Gap of a frustration-free condensate with 2 modes

N bosons with annihilators a, b have the Hamiltonian H/N, where H = B₁†B₁ + B₂†B₂ and
B₁ = a² − 2ab
B₂ = a² − 4b²
Bound the least nonzero level Δ as N → ∞.

All bounds are rounded outwards (lower ones down, upper ones up). The percentage width comes from the printed bounds.

H is a sum of positive terms hᵢⱼ, one for each pair of particles. On monomials in the creation operators it acts by differentiation, and is an integer matrix. Two particles: H = [[4,−2,−8], [−4,4,0], [−8,0,32]] on a²,ab,b². So a pair term has norm at most 34.143.

Upper bounds. A condensate φ on which every B vanishes has zero energy. Move one boson to an eigenvector of the weighted sum of ∇B∇Bᵀ/|φ|². That state is an eigenstate of H/N up to an error of order 1/√N, so each nonzero eigenvalue x is at least Δ. For example, by amplitudes a:b,
2:1 has [[4,−8], [−8,16]], x(x − 20) = 0, so Δ ≤ 20.

Lower bounds. H² sums products of pair terms that coincide (≥ 0), share one particle (T) or are disjoint (R ≥ 0). If T + tR ≥ κH for n particles and some fixed t, averaging over the n-subsets of N particles gives T + tR(n − 3)/(N − 3) ≥ κH(N − 2)/(n − 2). For large N the left side is at most H², so Δ ≥ κ/(n − 2). For n = 3, κ is the least generalized eigenvalue away from the zero mode. On the class of connected states on which H acts:
a³,a²b,ab²,b³: H = [[12,−4,−8,0], [−12,12,−4,−24], [−24,−4,40,0], [0,−8,0,96]], T = [[120,−32,−112,96], [−96,264,−112,−1728], [−336,−112,672,0], [96,−576,0,6144]], 3κ³ − 270κ² + 5400κ − 28000 = 0, κ = 8.342
So Δ ≥ 8.34.
For n = 4, t = 1, κ is the least generalized eigenvalue away from the zero mode. On the class of connected states on which H acts:
a⁴,a³b,a²b²,ab³,b⁴: H = [[24,−6,−8,0,0], [−24,24,−8,−24,0], [−48,−12,52,−6,−48], [0,−24,−4,108,0], [0,0,−8,0,192]], T + R = [[576,−144,−272,192,384], [−576,1056,−288,−2256,384], [−1632,−432,2320,−720,−9984], [768,−2256,−480,8928,0], [384,96,−1664,0,30720]], κ = 21.02
So Δ ≥ 10.5.

Lower bounds on Δ as n grows. Knabe's version uses only the n-particle gap ε and the pair term's norm, and the other columns are κ/(n − 2):
n | largest matrix | gap ε of H ≥ | Knabe (ε − 34.143)/(n − 2) | t = 0 | t = 1 | t = 100 | seconds
3 | 4 | 16.02 | none | 8.34 | 8.34 | 8.34 | 0.01
4 | 5 | 30.64 | none | 8.57 | 10.5 | 19.70 | 0.01
5 | 6 | 49.64 | 5.16 | 8.74 | 12.4 | 19.87 | 0.01
7 | 8 | 98.05 | 12.7814 | 8.97 | 15.4 | 19.945 | 0.01
10 | 11 | 166.3 | 16.5 | 9.17 | 17.3 | 19.970 | 0.01
15 | 16 | 268.1 | 17.9 | 9.36 | 18.3 | 19.982 | 0.01
25 | 26 | 469 | 18.9 | 9.54 | 19.11 | 19.9908 | 0.02

So 19.9908 ≤ Δ ≤ 20, a width of 0.046% of the upper bound. A worst state (uncertified) at n = 25, t = 100 has mean composition 78:22%, against 80:20% for the best condensate above.